Six bosons on Haldane's sphere at 2l = 21 with Coulomb repulsion

N = 6 bosons share the 22 orbitals of one Landau level on a sphere, a finite shell with l = 21/2. That is one flux quantum above the value 2l = 4 N − 4 of Laughlin's ν = 1/4 state. With n_m the number of pairs of angular momentum 2l − m (m even), and Haldane's pseudopotentials V_m as coefficients,
H = 0.9254 n₀ + 0.3553 n₂ + 0.2656 n₄ + 0.2249 n₆ + 0.2013 n₈ + 0.186 n₁₀ + 0.1755 n₁₂ + 0.1682 n₁₄ + 0.1632 n₁₆ + 0.1599 n₁₈ + 0.1582 n₂₀.
These are the rounded values for 1/r (in units of e²/εℓ) in the n = 0 Landau level, with r the chord in magnetic lengths ℓ and radius √(21/2). There is no neutralizing background. Bound the ground-state energy E.

Bounds are rounded outwards (lower ones down, upper ones up), and the certificate's constant down. Gaps come from the printed numbers.

The 11 numbers n_m ≥ 0 sum to 15. Spread evenly over the pair states they give 5.269, the mean energy of all 296,010 states. The occupations 1000002000000002000001 of the L_z orbitals give E ≤ 3.995. An unrestricted condensate (0.3 s) gives E ≤ 4.680. The best vector in 6,698 occupation states (0.4 s) gives E ≤ 3.239. Gaps to the best upper bound are given as shares of the 2.030 gained below that mean.

Minimizing ⟨H⟩ over mean n_m, under conditions that every state obeys, bounds E from below. The rank-k density multipole has the square G_k = 6 + 2 Σ R_k(m) n_m ≥ 0, where the 6j symbol in R_k(m) = 22(−1)^m{21/2 21/2 21−m; 21/2 21/2 k} makes it a polynomial in x = (21 − m)(22 − m)/241.5 − 1: R₁ = x, R₂ = (483 x² + 2 x − 161)/320.
With G₁ alone, the minimum 3.087 has n₆ = 84/29 and n₈ = 351/29, where R₁ ≈ −0.006, −0.246 and G₁ = 0. Dually, with rounded multipliers, every V_m ≥ 0.2255 + 0.0983 R₁, and Σ R_k n_m ≥ −3, so E ≥ 15·0.2255 − 3·0.0983 ≥ 3.087.
With G₁ and G₂ alone, the minimum 3.184 has n₄ ≈ 0.359, n₆ ≈ 11.59 and n₂₀ ≈ 3.05, where R₂ ≈ −0.394, −0.503, 0.975 and G₁ = G₂ = 0. Dually, again with rounded multipliers, every V_m ≥ 0.2471 + 0.1318 R₁ + 0.0428 R₂, so E ≥ 15·0.2471 − 3·0.1746 ≥ 3.182.
With G₁, …, G₃ alone, the minimum 3.185 has n₄ ≈ 0.398, n₆ ≈ 11.53, n₁₈ ≈ 0.345 and n₂₀ ≈ 2.73, where R₃ ≈ −0.366, −0.001, −0.717, −0.950 and G₁ = G₂ = G₃ = 0.
Each row gives the bound, and the multipole that its minimum violates most, both from unrounded n_m.
conditions | E ≥ | gap | worst multipole | time
G_k, k ≤ 1 | 3.087 | 7.5% | G₂ = −6.9 | <1 ms
G_k, k ≤ 2 | 3.184 | 2.7% | G₁₁ = −2.6 | <1 ms
G_k, k ≤ 3 | 3.185 | 2.7% | G₁₁ = −1.9 | <1 ms
G_k, k ≤ 4 | 3.185 | 2.7% | G₁₁ = −1.9 | <1 ms
G_k, k ≤ 5 | 3.185 | 2.7% | G₁₁ = −1.9 | <1 ms
G_k, k ≤ 6 | 3.185 | 2.7% | G₁₁ = −1.9 | <1 ms
G_k, k ≤ 8 | 3.185 | 2.7% | G₁₁ = −1.8 | 2 ms
G_k, k ≤ 10 | 3.185 | 2.7% | G₁₁ = −1.8 | 2 ms
G_k, k ≤ 12 | 3.186 | 2.6% | all ≥ 0 | 3 ms
Onsager's choice, subtracting the potential's own multipole expansion, gives 1.684 (gap 77%).

A rounded certificate for the full linear program subtracts
0.0646 G₁ + 0.0206 G₂ + 0.0007 G₁₁
from H, leaving the constant −0.51540 and pair energies ≥ 0.24678. So E ≥ 15·0.24678 − 0.51540 ≥ 3.186. The best trial state's excess of 0.053 over that sits, by unrounded values, in G₂ (26%), n₁₀ (13%), n₈ (13%), G₁ (12%), G₁₁ (10%) and n₁₂ (8%), with the other 18% in smaller terms.

In all, 3.186 ≤ E ≤ 3.239.

The mean n_m for m ≤ 18 at each optimum, and the structure factor from all the unrounded n_m (uncertified):
m | x | spread evenly | linear program | best trial
0 | 0.91 | 2.55 | 0 | 0.00
2 | 0.57 | 2.31 | 0 | 0.08
4 | 0.27 | 2.08 | 0.51 | 4.04
6 | −0.01 | 1.84 | 11.34 | 3.98
8 | −0.25 | 1.60 | 0 | 2.20
10 | −0.45 | 1.36 | 0 | 1.11
12 | −0.63 | 1.13 | 0 | 0.73
14 | −0.77 | 0.89 | 0 | 0.71
16 | −0.88 | 0.65 | 0 | 0.84
18 | −0.95 | 0.42 | 1.36 | 0.83
G_k/6 for k = 1, …, 12, linear program: 0, 0, 0.04, 3.26, 0.48, 0.37, 0.23, 2.32, 1.37, 0.45, 0, 1.06.
Best trial: 0.02, 0.11, 0.54, 1.83, 1.16, 0.90, 0.76, 0.88, 0.97, 1.08, 1.22, 1.36.

Adding ⟨H⟩ ≤ 3.239 and extremizing each quantity proves that every ground state has ⟨n₀⟩ ≤ 0.10, ⟨n₂⟩ ≤ 1.05, 3.21 ≤ ⟨G₄⟩ ≤ 19.68 and G₁ ≤ 0.759. As L(L + 1) = 120.75 G₁, its angular momentum is L ≤ 9, out of a possible 63.